Cutting a C₂₁H₁₅ anion with four hexagons into fragments: lower bounds in the extended Hubbard model

The neutral parent is C₂₁H₁₅, with the SMILES [CH2]c1ccc2c(-c3ccccc3)cc3ccccc3c2c1. Its 21 carbons, numbered in that order, have one π orbital each, and the 24 bonds are 1–2–…–12, 13–14–…–21, 2–21, 5–20, 6–13, 7–12 and 14–19. The Hamiltonian is H = −t Σ hᵢⱼ + U Σ nᵢ↑nᵢ↓ + V Σ (nᵢ − 1)(nⱼ − 1), where hᵢⱼ = Σσ (c†ᵢσ cⱼσ + h.c.) hops along a bond. Here t = 1, U = 4 and V = 1 on the bonds, so energies are in units of t.

We bound E₀, the lowest energy of this finite lattice model with 22 π electrons, using interacting pieces of at most six atoms.

Bounds are rounded outwards (lower ones down, upper ones up). Gaps and percentages come from the printed numbers.

From above, the best determinant found, with Sᶻ = 1, gives −10.639 and a matrix-product state of bond dimension 300 gives E₀ ≤ −13.123, with a hopping energy of −25.2. For a lower bound, put xᵢ = nᵢ − 1 and qᵢ = xᵢ²/2. Since Σxᵢ = 1, the on-site terms equal 4Σqᵢ + 2, and any multiple μ(Σxᵢ − 1) can be subtracted. If H is cut into pieces, E₀ is at least the sum of their lowest eigenvalues, each taken over all electron numbers N and spins S (Anderson's bound).

Start with the bonds. Each term is shared equally among those of the 24 pieces that contain it. Here μ = 3, which leaves a constant of 5. Like pieces share a row.

piece | how many | N, S | energy ≥
−h₁₂ + 4q₁ + (4/3)q₂ − 3x₁ − x₂ + x₁x₂ | 1 | 2, 0 | −1.766
−h₂₃ + (4/3)q₂ + 2q₃ − x₂ − (3/2)x₃ + x₂x₃ | 10 | 2, 0 | −1.739
−h₃₄ + 2(q₃ + q₄) − (3/2)(x₃ + x₄) + x₃x₄ | 8 | 2, 0 | −1.562
−h₅₆ + (4/3)(q₅ + q₆) − (x₅ + x₆) + x₅x₆ | 5 | 2, 0 | −1.841

So E₀ ≥ 5 − 1.766 − 10×1.739 − 8×1.562 − 5×1.841 = −35.857. The pieces' ground states disagree: ⟨q₂⟩ is 0.220 in {2, 3} but 0.255 in {1, 2} (the symmetry-averaged trial state has 0.170). Moving a little of a term to the piece where it contributes the higher energy raises the sum.

The next table tunes the shares, then adds a free-electron piece that spans the whole graph (its minimum is −Σ|one-electron levels|), and then lets overlapping pieces trade terms Sᵢ·Sⱼ, xᵢxⱼ and longer hops that cancel in the sum. Each entry has its own tuned μ. A piece that lies inside a larger one is dropped. A linking piece is a bond that those rings miss, with its neighbours if that makes at most six.

pieces | how many | atoms in each | equal | tuned | free piece | trades | gap/hopping energy | seconds
bonds | 24 | 2 | −35.81 | −35.37 | −22.59 | −22.59 | 38% | 2.5
stars (an atom and its neighbours) | 20 | 3–4 | −19.34 | −16.82 | −16.82 | −16.55 | 14% | 4.3
connected triples | 34 | 3 | −22.12 | −20.09 | −18.65 | −18.22 | 20% | 6.2
hexagons with linking pieces | 6 | 4–6 | −17.51 | −16.40 | −15.82 | −15.55 | 9.6% | 17
connected sets of four | 55 | 4 | −21.97 | −16.31 | −16.31 | −15.64 | 10% | 75
bonds with all their neighbours | 23 | 4–6 | −19.02 | −15.83 | −15.83 | −15.00 | 7.4% | 63

For the bonds with all their neighbours, the three steps remove 54%, 0% and 14% of the equal shares' gap.

Here is a whole certificate on the hexagons with linking pieces, with the shares from the column “tuned” rounded. Here μ = 1.2, which leaves a constant of 3.2. A piece's slack is its mean in the trial state less its bound.

piece | copies | N, S | energy ≥ | slack
−h₁₂ − 0.6h₂₃ − 0.5h₂,₂₁ + 4q₁ + 2.9q₂ + 0.4q₃ − 1.2x₁ − 0.7x₂ − 0.2x₃ + x₁x₂ + 0.3(x₂x₃ + x₂x₂₁) | 1 | 4, 0 | −1.708 | 0.176
−0.4h₂₃ − 0.5h₂,₂₁ − (h₃₄ + h₄₅ + h₂₀,₂₁) − 0.6h₅,₂₀ + 1.1q₂ + 3.6q₃ + 4(q₄ + q₂₁) + 2.3q₅ + 1.8q₂₀ − 0.5x₂ − x₃ − 1.2(x₄ + x₂₁) − 0.7x₅ − 0.8x₂₀ + 0.7(x₂x₃ + x₂x₂₁) + x₃x₄ + x₄x₅ + x₂₀x₂₁ + 0.6x₅x₂₀ | 1 | 6, 0 | −3.724 | 0.623
−0.9h₅₆ − h₆₇ − 0.5h₆,₁₃ − 0.3(h₇₈ + h₇,₁₂) + 0.9q₅ + 3.3q₆ + 2.6q₇ + 0.2(q₈ + q₁₂ + q₁₃) − 0.2x₅ − 0.8x₆ − 0.3x₇ − 0.1(x₈ + x₁₂ + x₁₃) + 0.5(x₅x₆ + x₆x₁₃) + x₆x₇ + 0.4(x₇x₈ + x₇x₁₂) | 1 | 7, 1/2 | −2.517 | 0.569
−0.1h₅₆ − 0.4h₅,₂₀ − 0.5h₆,₁₃ − (h₁₃,₁₄ + h₁₉,₂₀) − 0.6h₁₄,₁₉ + 0.8q₅ + 0.7q₆ + 3.8q₁₃ + 2.2(q₁₄ + q₂₀) + 2.6q₁₉ − 0.3x₅ − 0.4(x₆ + x₁₄ + x₂₀) − 1.1x₁₃ − 0.2x₁₉ + 0.5(x₅x₆ + x₆x₁₃) + 0.4x₅x₂₀ + x₁₃x₁₄ + x₁₉x₂₀ + 0.6x₁₄x₁₉ | 1 | 6, 0 | −3.293 | 1.440
−0.7(h₇₈ + h₇,₁₂) − (h₈₉ + h₉,₁₀ + h₁₀,₁₁ + h₁₁,₁₂) + 1.4q₇ + 3.8(q₈ + q₁₂) + 4(q₉ + q₁₀ + q₁₁) − 0.9x₇ − 1.1(x₈ + x₁₂) − 1.2(x₉ + x₁₀ + x₁₁) + 0.6(x₇x₈ + x₇x₁₂) + x₈x₉ + x₉x₁₀ + x₁₀x₁₁ + x₁₁x₁₂ | 1 | 7, 1/2 | −3.995 | 0.106
−(h₁₄,₁₅ + h₁₅,₁₆ + h₁₆,₁₇ + h₁₇,₁₈ + h₁₈,₁₉) − 0.4h₁₄,₁₉ + 1.8q₁₄ + 4(q₁₅ + q₁₆ + q₁₇ + q₁₈) + 1.4q₁₉ − 0.8x₁₄ − 1.2(x₁₅ + x₁₆ + x₁₇ + x₁₈) − x₁₉ + x₁₄x₁₅ + x₁₅x₁₆ + x₁₆x₁₇ + x₁₇x₁₈ + x₁₈x₁₉ + 0.4x₁₄x₁₉ | 1 | 6, 0 | −4.485 | 0.485

So E₀ ≥ 3.2 − 1.708 − 3.724 − 2.517 − 3.293 − 3.995 − 4.485 = −16.522. The slacks add up to 3.399, which is this certificate's gap, and 42% of that lies in the piece on {5, 6, 13, 14, 19, 20}. The best entry in the table of all the cuts gives −15.00 ≤ E₀ ≤ −13.123.